The magnetization curve of the spin-(½, 1, 1) Heisenberg bond-alternating diamond chain

Each cell n ∈ ℤ has spins aₙ, bₙ and cₙ of lengths ½, 1 and 1 (ħ = 1), and

H = H₀ − h Sᶻ_total, with H₀ = Σₙ [aₙ·bₙ + aₙ·cₙ + 0.75 (bₙ·aₙ₊₁ + cₙ·aₙ₊₁) + 0.5 bₙ·cₙ].

Bound M, the ground state's Sᶻ per cell, for h ≥ 0.

Bounds on energies, M and h are rounded outwards (lower ones down, upper ones up). Widths come from the printed bounds.

Let e(h) be the ground-state energy per cell. At h = 3.2, the translates of

K = a₁·b₁ + a₁·c₁ + 0.75 b₁·a₂ + 0.75 c₁·a₂ + 0.5 b₁·c₁ − 1.75 aᶻ₁ − 1.45 aᶻ₂ − 3.2 bᶻ₁ − 3.2 cᶻ₁

add up to H. The lowest sectors of K begin at −3.283 for total Sᶻ = 0 (10 states), −6.5094 for 1 (8), −6.459 for 2 (4) and −5.75 for 3 (1). So e(3.2) ≥ −6.510.

Below, L ≤ e comes in the same way from clusters of up to seven spins, with the best added operator that cancels between translates. These are separate certificates, which are not printed, and L(3.2) = −6.4788 improves on the bound from K. A matrix-product state with ⟨H₀⟩ ≤ ε and magnetization m (both rounded safely) gives e ≤ U = ε − hm, rounded up. Reversing all spins shows that M ≥ 0 for h > 0. A ground state at h is a trial state at h′, so (h′ − h)M ≤ U(h) − L(h′), and the best h′ on each side gives the last column. A cluster certificate proves M = 2.5 for h > 4.376.

h | ε | m | U | L | proved M
0 | −1.7848 | 0.1949 | −1.7848 | −1.815 | within ±1.25
0.4 | −1.6753 | 1.5 | −2.2753 | −2.2827 | 1.15 to 1.51
0.8 | −1.6753 | 1.5 | −2.8753 | −2.8799 | 1.481 to 1.502
1.2 | −1.6753 | 1.5 | −3.4753 | −3.4786 | 1.490 to 1.502
1.6 | −1.6753 | 1.5 | −4.0753 | −4.078 | 1.4942 to 1.5021
2 | −1.6753 | 1.5 | −4.6753 | −4.6778 | 1.4961 to 1.5030
2.4 | −1.6753 | 1.5 | −5.2753 | −5.2777 | 1.4972 to 1.5044
2.8 | −1.6753 | 1.5 | −5.8753 | −5.8778 | 1.497 to 1.509
3.2 | −1.6753 | 1.5 | −6.4753 | −6.4788 | 1.49 to 1.66
3.6 | −0.7629 | 1.762 | −7.1061 | −7.137 | 1.56 to 1.96
4 | 0.2563 | 2.0305 | −7.8657 | −7.887 | 1.82 to 2.22
4.4 | 2.25 | 2.5 | −8.75 | −8.75 | 2.5

The trial energy −1.6753 − 1.5h exceeds L(0.4) by at most 0.0074 and L(3.2) by at most 0.0035, so 1.5 − 0.0074/(h − 0.4) ≤ M ≤ 1.5 + 0.0035/(3.2 − h) in between. For 1.1 ≤ h ≤ 2.5, this keeps M within 1.489 to 1.505, where 3/2 is 3/5 of saturation. The trial state at h = 0.4 has, averaged over n, ⟨aᶻₙ⟩ = −0.388, ⟨bᶻₙ⟩ = 0.944, ⟨cᶻₙ⟩ = 0.944, ⟨aₙ·bₙ⟩ = −0.657, ⟨aₙ·cₙ⟩ = −0.657, ⟨bₙ·aₙ₊₁⟩ = −0.574, ⟨cₙ·aₙ₊₁⟩ = −0.574 and ⟨bₙ·cₙ⟩ = 1.000.

At h = 2, the rows 0.8 and 3.2 give (−2.8799 + 4.6753)/1.2 ≤ M ≤ (−4.6753 + 6.4788)/1.2. That interval depends on the cluster (a run of sites in the order a₁, b₁, c₁, a₂, …) as follows. The row a₁…a₂ beats the −6.510 of K on the same cluster, because K has only simple weights and no other added operator.

best of up to three clusters of each length, by the sum of both L | L(0.8) | L(3.2) | M(2) | width, as a part of saturation | time
a₁…a₂ | −3.161 | −6.508 | 1.26 to 1.53 | 11% | 0.07 s
c₁…a₃ | −3.08 | −6.504 | 1.32 to 1.53 | 8.4% | 0.1 s
a₁…c₂ | −2.897 | −6.497 | 1.481 to 1.519 | 1.5% | 0.3 s
first table (up to 7 spins) | −2.8799 | −6.4788 | 1.4961 to 1.5030 | 0.28% | 2 s

The rounded table can't prove an exactly flat plateau, but it limits how wide one can be. A state of magnetization M has ⟨H₀⟩ ≥ L + hM for every row of the first table. To be a ground state it must lie at or below every trial energy, which is possible only between the fields listed here for chosen values of M.

M | ⟨H₀⟩ ≥ | lowest h | highest h
1/2 | −1.815 | 0 | (−1.6753 + 1.815)/(1.5 − 0.5) ≤ 0.14
3/2 | −1.6777 | (−1.6777 + 1.7848)/(1.5 − 0.1949) ≥ 0.08 | (−0.7629 + 1.6777)/(1.762 − 1.5) ≤ 3.50